Casimir bounds for a Heisenberg magnet in a field on the infinite Shastry–Sutherland lattice

Site i has spin sᵢ and spin vector Sᵢ (ħ = 1), for which its name also stands. Letters name the sites of a cell, subscripts give the cell's coordinates, and H is the sum of h over all translations. Enclose the ground-state energy per cell, e₀, for
  (a) h = a₀₀·b₀₀ + c₀₀·d₀₀ + a₀₀·c₀₀ + b₀₀·d₀₀ + a₁₀·b₀₀ + c₁₀·d₀₀ + a₀₁·c₀₀ + b₀₁·d₀₀ + 3a₀₀·d₀₀ + 3b₀₁·c₁₀ − 7(a₀₀ᶻ + b₀₀ᶻ + c₀₀ᶻ + d₀₀ᶻ), with all spins 1
  (b) h = a₀₀·b₀₀ + c₀₀·d₀₀ + a₀₀·c₀₀ + b₀₀·d₀₀ + a₁₀·b₀₀ + c₁₀·d₀₀ + a₀₁·c₀₀ + b₀₁·d₀₀ + a₀₀·d₀₀ + b₀₁·c₁₀ − 13(a₀₀ᶻ + b₀₀ᶻ + c₀₀ᶻ + d₀₀ᶻ), with all spins 2

Bounds are rounded outwards (lower ones down, upper ones up). Percentages come from the rounded numbers as printed.

(a) Giving each term its own lowest eigenvalue, e₀ ≥ −56. Larger blocks can do better, and the addition of angular momenta solves some of them. Translates of a term count as the same term.

Two groups of sites whose spins add up to p and q have, at total spin S, a scalar product of at least [S(S+1) − p(p+1) − q(q+1)]/2. When a block's field μ equals one of its allowed values of S, S(S+1)/2 − μS is least there. Allowing single bonds to take shares of the field, write h as the sum of the left sides in
  a₀₁·c₀₀ − (c₀₀ + a₀₁)ᶻ ≥ (2 − 2·2)/2 − 1 = −2
  a₁₀·b₀₀ − (b₀₀ + a₁₀)ᶻ ≥ −2
  a₀₀·b₀₀ − (a₀₀ + b₀₀)ᶻ ≥ −2
  a₀₀·c₀₀ − (a₀₀ + c₀₀)ᶻ ≥ −2
  3[a₀₀·d₀₀ − (a₀₀ + d₀₀)ᶻ] ≥ 3[(2 − 2·2)/2 − 1] = −6
  b₀₁·d₀₀ − (d₀₀ + b₀₁)ᶻ ≥ −2
  3[b₀₁·c₁₀ − (c₁₀ + b₀₁)ᶻ] ≥ −6
  b₀₀·d₀₀ − (b₀₀ + d₀₀)ᶻ ≥ −2
  c₁₀·d₀₀ − (d₀₀ + c₁₀)ᶻ ≥ −2
  c₀₀·d₀₀ − (c₀₀ + d₀₀)ᶻ ≥ −2
The shared terms add up: −1 − 1 − 1 − 1 − 3 = −7 for a₀₀ᶻ; −1 − 1 − 3 − 1 − 1 = −7 for c₀₀ᶻ; −1 − 1 − 1 − 3 − 1 = −7 for b₀₀ᶻ; −3 − 1 − 1 − 1 − 1 = −7 for d₀₀ᶻ. So e₀ ≥ −28. Allowing stars (a site with some of its neighbours) gains nothing.

Over all pairs of a group with total spin S, Σ Sᵢ·Sⱼ = [S(S+1) − Σ sᵢ(sᵢ+1)]/2. Allowing fully connected groups, write h as the sum of the left sides in
  a₀₀·d₀₀ − (a₀₀ + d₀₀)ᶻ ≥ −2
  b₀₁·c₁₀ − (c₁₀ + b₀₁)ᶻ ≥ −2
  a₀₀·b₀₀ + a₀₀·d₀₀ + b₀₀·d₀₀ − 2(a₀₀ + b₀₀ + d₀₀)ᶻ ≥ (6 − 3·2)/2 − 4 = −4
  a₀₀·c₀₀ + a₀₀·d₀₀ + c₀₀·d₀₀ − 2(a₀₀ + c₀₀ + d₀₀)ᶻ ≥ −4
  c₁₀·b₀₁ + c₁₀·a₁₁ + b₀₁·a₁₁ − 2(c₁₀ + b₀₁ + a₁₁)ᶻ ≥ −4
  d₀₀·c₁₀ + d₀₀·b₀₁ + c₁₀·b₀₁ − 2(d₀₀ + c₁₀ + b₀₁)ᶻ ≥ −4
Here 1 + 1 + 1 = 3 for a₀₀·d₀₀, b₀₁·c₁₀; −1 − 1·2 − 1·2 − 1·2 = −7 for a₀₀ᶻ, d₀₀ᶻ, b₀₀ᶻ, c₀₀ᶻ. So e₀ ≥ −20. Allowing bipartite blocks (two groups with every bond between them) gains nothing.

For an upper bound, take the state, repeated in every cell, with
  a₀₀ and d₀₀ coupled to spin 1 up, with scalar product −1 and ⟨a₀₀ᶻ⟩ = ⟨d₀₀ᶻ⟩ = 1/2
  b₀₁ and c₁₀ coupled to spin 1 up, with scalar product −1 and ⟨c₁₀ᶻ⟩ = ⟨b₀₁ᶻ⟩ = 1/2
The moments follow from a rule: if spins p and q are coupled to total spin S with Sᶻ = S, the first has the mean z component [S(S+1) + p(p+1) − q(q+1)]/(2S + 2). A bond between separate factors of the state gives ⟨Sᵢᶻ⟩⟨Sⱼᶻ⟩. This gives ⟨h⟩ = (1/2)·(1/2) + (1/2)·(1/2) + (1/2)·(1/2) + (1/2)·(1/2) + (1/2)·(1/2) + (1/2)·(1/2) + (1/2)·(1/2) + (1/2)·(1/2) + 3·(−1) + 3·(−1) − 7·2 = −18.

Hence −20 ≤ e₀ ≤ −18, a gap of 11% of the trial energy's depth below the spectrum's mean (at 0).

(b) Term by term, e₀ ≥ −164.

Allowing single bonds to take shares of the field, write h as the sum of the left sides in
  a₀₁·c₀₀ − 3(c₀₀ + a₀₁)ᶻ ≥ (12 − 2·6)/2 − 9 = −9
  a₁₀·b₀₀ − 2(b₀₀ + a₁₀)ᶻ ≥ (6 − 2·6)/2 − 4 = −7
  a₀₀·b₀₀ − 3(a₀₀ + b₀₀)ᶻ ≥ −9
  a₀₀·c₀₀ − 2(a₀₀ + c₀₀)ᶻ ≥ −7
  a₀₀·d₀₀ − 3(a₀₀ + d₀₀)ᶻ ≥ −9
  b₀₁·d₀₀ − 2(d₀₀ + b₀₁)ᶻ ≥ −7
  b₀₁·c₁₀ − 3(c₁₀ + b₀₁)ᶻ ≥ −9
  b₀₀·d₀₀ − 3(b₀₀ + d₀₀)ᶻ ≥ −9
  c₁₀·d₀₀ − 2(d₀₀ + c₁₀)ᶻ ≥ −7
  c₀₀·d₀₀ − 3(c₀₀ + d₀₀)ᶻ ≥ −9
Here −1·3 − 1·2 − 1·3 − 1·2 − 1·3 = −13 for a₀₀ᶻ, c₀₀ᶻ, d₀₀ᶻ; −1·2 − 1·3 − 1·2 − 1·3 − 1·3 = −13 for b₀₀ᶻ. So e₀ ≥ −82. Allowing stars gains nothing.

Allowing fully connected groups, write h as the sum of the left sides in
  (1/3)[a₀₁·c₀₀ − 3(c₀₀ + a₀₁)ᶻ] ≥ (1/3)[(12 − 2·6)/2 − 9] = −3
  (1/3)[a₁₀·b₀₀ − 3(b₀₀ + a₁₀)ᶻ] ≥ −3
  (1/3)[a₀₀·b₀₀ − 3(a₀₀ + b₀₀)ᶻ] ≥ −3
  (2/3)[a₀₀·c₀₀ − 3(a₀₀ + c₀₀)ᶻ] ≥ (2/3)[(12 − 2·6)/2 − 9] = −6
  (2/3)[b₀₁·d₀₀ − 3(d₀₀ + b₀₁)ᶻ] ≥ −6
  (1/3)[b₀₀·d₀₀ − 3(b₀₀ + d₀₀)ᶻ] ≥ −3
  (2/3)[c₁₀·d₀₀ − 3(d₀₀ + c₁₀)ᶻ] ≥ −6
  (2/3)[c₀₀·d₀₀ − 3(c₀₀ + d₀₀)ᶻ] ≥ −6
  (2/3)[a₀₀·b₀₀ + a₀₀·d₀₀ + b₀₀·d₀₀ − 5(a₀₀ + b₀₀ + d₀₀)ᶻ] ≥ (2/3)[(30 − 3·6)/2 − 25] = −38/3
  (1/3)[a₀₀·c₀₀ + a₀₀·d₀₀ + c₀₀·d₀₀ − 4(a₀₀ + c₀₀ + d₀₀)ᶻ] ≥ (1/3)[(20 − 3·6)/2 − 16] = −5
  (2/3)[c₁₀·b₀₁ + c₁₀·a₁₁ + b₀₁·a₁₁ − 5(c₁₀ + b₀₁ + a₁₁)ᶻ] ≥ −38/3
  (1/3)[d₀₀·c₁₀ + d₀₀·b₀₁ + c₁₀·b₀₁ − 4(d₀₀ + c₁₀ + b₀₁)ᶻ] ≥ −5
Here 1/3 + 2/3 = 1 for a₀₁·c₀₀, a₁₀·b₀₀, a₀₀·b₀₀, b₀₀·d₀₀; −(1/3)·3 − (1/3)·3 − (1/3)·3 − (2/3)·3 − (2/3)·5 − (1/3)·4 − (2/3)·5 = −13 for a₀₀ᶻ; −(1/3)·3 − (2/3)·3 − (2/3)·3 − (2/3)·3 − (1/3)·4 − (2/3)·5 − (1/3)·4 = −13 for c₀₀ᶻ; −(1/3)·3 − (1/3)·3 − (2/3)·3 − (1/3)·3 − (2/3)·5 − (2/3)·5 − (1/3)·4 = −13 for b₀₀ᶻ; 2/3 + 1/3 = 1 for a₀₀·c₀₀, b₀₁·d₀₀, c₁₀·d₀₀, c₀₀·d₀₀, a₀₀·d₀₀, b₀₁·c₁₀; −(2/3)·3 − (1/3)·3 − (2/3)·3 − (2/3)·3 − (2/3)·5 − (1/3)·4 − (1/3)·4 = −13 for d₀₀ᶻ. So e₀ ≥ −214/3 ≥ −71.3334.

Allowing bipartite blocks, write h as the sum of the left sides in
  (1/6)[a₀₀·b₀₀ + a₀₀·d₀₀ + b₀₀·d₀₀ − 4(a₀₀ + b₀₀ + d₀₀)ᶻ] ≥ (1/6)[(20 − 3·6)/2 − 16] = −5/2
  (1/3)[a₀₀·b₀₀ + a₀₀·d₀₀ + b₀₀·d₀₀ − 5(a₀₀ + b₀₀ + d₀₀)ᶻ] ≥ (1/3)[(30 − 3·6)/2 − 25] = −19/3
  (1/6)[a₀₀·c₀₀ + a₀₀·d₀₀ + c₀₀·d₀₀ − 4(a₀₀ + c₀₀ + d₀₀)ᶻ] ≥ −5/2
  (1/3)[a₀₀·c₀₀ + a₀₀·d₀₀ + c₀₀·d₀₀ − 5(a₀₀ + c₀₀ + d₀₀)ᶻ] ≥ −19/3
  (1/6)[c₁₀·b₀₁ + c₁₀·a₁₁ + b₀₁·a₁₁ − 4(c₁₀ + b₀₁ + a₁₁)ᶻ] ≥ −5/2
  (1/3)[c₁₀·b₀₁ + c₁₀·a₁₁ + b₀₁·a₁₁ − 5(c₁₀ + b₀₁ + a₁₁)ᶻ] ≥ −19/3
  (1/6)[d₀₀·c₁₀ + d₀₀·b₀₁ + c₁₀·b₀₁ − 4(d₀₀ + c₁₀ + b₀₁)ᶻ] ≥ −5/2
  (1/3)[d₀₀·c₁₀ + d₀₀·b₀₁ + c₁₀·b₀₁ − 5(d₀₀ + c₁₀ + b₀₁)ᶻ] ≥ −19/3
  (1/2)[(a₀₀ + d₀₀)·(b₀₀ + c₀₀) − 6(a₀₀ + b₀₀ + c₀₀ + d₀₀)ᶻ] ≥ (1/2)[(42 − 2·20)/2 − 36] = −35/2
  (1/2)[(c₁₀ + b₀₁)·(d₀₀ + a₁₁) − 6(d₀₀ + c₁₀ + b₀₁ + a₁₁)ᶻ] ≥ −35/2
Here 1/6 + 1/3 + 1/2 = 1 for a₀₀·b₀₀, b₀₀·d₀₀, a₀₀·c₀₀, c₀₀·d₀₀, a₀₁·c₀₀, a₁₀·b₀₀, c₁₀·d₀₀, b₀₁·d₀₀; 1/6 + 1/3 + 1/6 + 1/3 = 1 for a₀₀·d₀₀, b₀₁·c₁₀; −(1/6)·4 − (1/3)·5 − (1/6)·4 − (1/3)·5 − (1/6)·4 − (1/3)·5 − (1/2)·6 − (1/2)·6 = −13 for a₀₀ᶻ, b₀₀ᶻ, d₀₀ᶻ, c₀₀ᶻ. So e₀ ≥ −211/3 ≥ −70.3334.

For an upper bound, take coherent spins in a plane that contains the field, with sites a to d at 30°, 330°, 330°, 30° from the field in every cell. Each bond gives its coupling times sᵢsⱼ times a cosine, and each site its field term with sᵢ times a cosine. Leaving out any zeros, ⟨h⟩ = 4·(1/2) + 4·(1/2) + 4·(1/2) + 4·(1/2) + 4·(1/2) + 4·(1/2) + 4·(1/2) + 4·(1/2) + 4 + 4 − 26·(√3/2) − 26·(√3/2) − 26·(√3/2) − 26·(√3/2) = 24 − 52√3 ≤ −66.0666.

Hence −70.3334 ≤ e₀ ≤ −66.0666, a gap of 6.5% of the trial energy's depth below the spectrum's mean (at 0).